Handy–Bessis bounds for the triple well 0.5x⁸ − 0.5x⁶ + 0.1x⁴

A particle on the whole line has H = ½p² + V, with V = 0.5x⁸ − 0.5x⁶ + 0.1x⁴ and ħ = m = 1. V has local minima of −0.00734 at x ≈ ±0.759; a local minimum of 0 at x = 0; local maxima of 8.52×10⁻⁴ at x ≈ ±0.416. Bound the lowest level, E₀.

Bounds, including derived ones, are rounded outwards (lower ones down, upper ones up). Widths come from the printed numbers.

The lowest state has no node, so μₜ = ∫xᵗψ dx are the moments of a positive measure. For a test function h, (H − E)h = R with
  R = −0.5h″ + (0.5x⁸ − 0.5x⁶ + 0.1x⁴ − E)h.
At E = E₀, ∫Rψ dx = 0. Taking h = xᵗ for even t gives
  0.5μₜ₊₈ − 0.5μₜ₊₆ + 0.1μₜ₊₄ − Eμₜ − 0.5t(t − 1)μₜ₋₂ = 0
With μ₀ = 1, in terms of E, μ₂, μ₄ and μ₆,
  μ₈ = 2E − 0.2μ₄ + μ₆
  μ₁₀ = 2 + 2E + 2Eμ₂ − 0.2μ₄ + 0.8μ₆
  μ₁₂ = 2 + 1.6E + 12μ₂ + 2Eμ₂ − 0.16μ₄ + 2Eμ₄ + 0.6μ₆
  μ₁₄ = 1.6 + 1.2E + 12μ₂ + 1.6Eμ₂ + 29.88μ₄ + 2Eμ₄ + 0.44μ₆ + 2Eμ₆
  μ₁₆ = 1.2 + 0.88E + 4E² + 9.6μ₂ + 1.2Eμ₂ + 29.912μ₄ + 1.2Eμ₄ + 56.32μ₆ + 4Eμ₆

Their Hankel matrix must be positive. For instance,
  μ₄μ₈ − μ₆² = 2Eμ₄ − 0.2μ₄² + μ₄μ₆ − μ₆² ≥ 0
  μ₆μ₁₀ − μ₈² = −4E² + 0.8Eμ₄ + 2μ₆ − 2Eμ₆ + 2Eμ₂μ₆ − 0.04μ₄² + 0.2μ₄μ₆ − 0.2μ₆² ≥ 0
Where that fails, some h has R > 0, which the integral above forbids at E₀. At E = 0.2,
  h = x⁴ − 10x² + 30
  h″ = 12x² − 20
  R = 0.5x¹² − 5.5x¹⁰ + 20.1x⁸ − 16x⁶ + 2.8x⁴ − 4x² + 4
R is positive, with minimum 0.96 at x ≈ ±0.883. As h > 0 too, the local energy E + R/h exceeds E, and E₀ > 0.2 (Barta).
At E = 0.7,
  h = x⁶ − 20x⁴ + 130x² − 188
  h″ = 30x⁴ − 240x² + 260
  R = 0.5x¹⁴ − 10.5x¹² + 75.1x¹⁰ − 161x⁸ + 106.3x⁶ − 19.8x⁴ + 29x² + 1.6
R is positive, with minimum 1.6 at x = 0. Here h changes sign at x ≈ ±1.41. Kept only where h < 0, so that hR < 0, the test function is a trial state of energy below E, so E₀ < 0.7.
The table has the best bounds found as more moments are used, each with an exactly checked h. Diagonalization guides the search for E. The interval's width is relative to the first excitation energy, E₁ − E₀ ≈ 1.52.

moments up to | largest parity block | E₀ | width | seconds
x⁸ | 3 | ≥ −0.01 | — | 0.02
x¹⁰ | 3 | ≥ −0.01 | — | 0.02
x¹² | 4 | ≥ 0.31 | — | 0.02
x¹⁴ | 4 | [0.46, 0.67] | 0.14 | 0.02
x¹⁶ | 5 | [0.469, 0.58] | 0.073 | 0.03
x²⁰ | 6 | [0.502, 0.531] | 0.019 | 0.03
x²⁴ | 7 | [0.5128, 0.5183] | 0.0036 | 0.04
x²⁸ | 8 | [0.51682, 0.5178] | 6.4×10⁻⁴ | 0.09
x³² | 9 | [0.51684, 0.517040] | 1.3×10⁻⁴ | 0.09
x⁴⁰ | 11 | [0.5170064, 0.5170123] | 3.9×10⁻⁶ | 0.2

Any positive factor may multiply both the measure and the test function, which changes the recursion. With moments up to x¹⁴, and factors scaled to the diagonalized state's size:

factor | E₀ | width
exp(−0.3x²) | [0.42, 0.70] | 0.18
exp(−0.8x²) | [0.32, 0.59] | 0.18
exp(−2x²) | [0.46, 0.76] | 0.20
exp(−0.2x⁴) | [0.35, 0.59] | 0.16
exp(−0.5x⁴) | [0.40, 0.59] | 0.13
exp(−x⁴) | ≤ 0.76 | —

With the factor exp(−0.5x⁴),
  R = −0.5h″ + 2x³h′ + (0.5x⁸ − 2.5x⁶ + 0.1x⁴ + 3x² − E)h
  0.5μₜ₊₈ − 2.5μₜ₊₆ + 0.1μₜ₊₄ + (2t + 3)μₜ₊₂ − Eμₜ − 0.5t(t − 1)μₜ₋₂ = 0
At E = 0.49,
  h = x⁸ − 4x⁶ + 13x⁴ − 13x² + 26.4
  h′ = 8x⁷ − 24x⁵ + 52x³ − 26x
  h″ = 56x⁶ − 120x⁴ + 156x² − 26
  R = 0.5x¹⁶ − 4.5x¹⁴ + 16.6x¹² − 20.4x¹⁰ − 13.49x⁸ + 49.66x⁶ − 34.73x⁴ + 7.57x² + 0.064
R is positive, with minimum 0.064 at x = 0. Also h > 0, so E₀ > 0.49.
At E = 0.522,
  h = x¹⁰ − 7x⁸ + 19x⁶ − 45.5x⁴ + 44.1x² − 85
  h′ = 10x⁹ − 56x⁷ + 114x⁵ − 182x³ + 88.2x
  h″ = 90x⁸ − 392x⁶ + 570x⁴ − 546x² + 88.2
  R = 0.5x¹⁸ − 6x¹⁶ + 27.1x¹⁴ − 47.95x¹² + 4.178x¹⁰ + 86.354x⁸ − 97.508x⁶ + 38.951x⁴ − 5.0202x² + 0.27
R is positive, with minimum 0.068 at x ≈ ±0.306. Here h changes sign at x ≈ ±2.19, so E₀ < 0.522.

moments up to | E₀ with this factor | width | seconds
x⁸ | ≥ −20.66 | — | 0.04
x¹⁰ | [−7.33, 1.25] | 5.6 | 0.04
x¹² | [0.40, 1.25] | 0.56 | 0.04
x¹⁴ | [0.40, 0.59] | 0.13 | 0.04
x¹⁶ | [0.499, 0.59] | 0.060 | 0.03
x²⁰ | [0.5157, 0.5207] | 0.0033 | 0.05
x²⁴ | [0.516981, 0.51724] | 1.7×10⁻⁴ | 0.07
x²⁸ | [0.5170094, 0.517019] | 6.3×10⁻⁶ | 0.08
x³² | [0.5170097, 0.51701098] | 8.4×10⁻⁷ | 0.09
x⁴⁰ | [0.51701068, 0.51701070] | 1.3×10⁻⁸ | 0.1

Let E* be the lowest level for odd states. With test functions x exp(−0.5x⁴) h,
  R = −0.5h″ + (2x³ − x⁻¹)h′ + (0.5x⁸ − 2.5x⁶ + 0.1x⁴ + 5x² − E)h
  0.5μₜ₊₈ − 2.5μₜ₊₆ + 0.1μₜ₊₄ + (2t + 5)μₜ₊₂ − Eμₜ − 0.5t(t + 1)μₜ₋₂ = 0
  μ₈ = 2E − 10μ₂ − 0.2μ₄ + 5μ₆
  μ₁₀ = 6 + 10E − 50μ₂ + 2Eμ₂ − 19μ₄ + 24.8μ₆
  μ₁₂ = 30 + 49.6E − 228μ₂ + 10Eμ₂ − 94.96μ₄ + 2Eμ₄ + 97μ₆
At E = 1.95,
  h = x⁸ − 5x⁶ + 15x⁴ − 18x² + 27.5
  h′ = 8x⁷ − 30x⁵ + 60x³ − 36x
  h″ = 56x⁶ − 150x⁴ + 180x² − 36
  R = 0.5x¹⁶ − 5x¹⁴ + 20.1x¹² − 26x¹⁰ − 26.7x⁸ + 98.2x⁶ − 83.5x⁴ + 22.6x² + 0.375
R is positive, with minimum 0.13 at x ≈ ±0.872. Also h > 0, so E* > 1.95.
At E = 2.05,
  h = x¹⁰ − 8x⁸ + 27x⁶ − 67x⁴ + 78.2x² − 120.4
  h′ = 10x⁹ − 64x⁷ + 162x⁵ − 268x³ + 156.4x
  h″ = 90x⁸ − 448x⁶ + 810x⁴ − 804x² + 156.4
  R = 0.5x¹⁸ − 6.5x¹⁶ + 33.6x¹⁴ − 76.8x¹² + 39.25x¹⁰ + 158x⁸ − 329.53x⁶ + 262.11x⁴ − 92.31x² + 12.22
R is positive, with minimum 0.32 at x ≈ ±0.618. Here h changes sign at x ≈ ±2.19, so E* < 2.05.
Moments up to x⁴⁰ put E* in [2.03579957, 2.03579961], and E* − E₀ in [1.51878887, 1.51878893].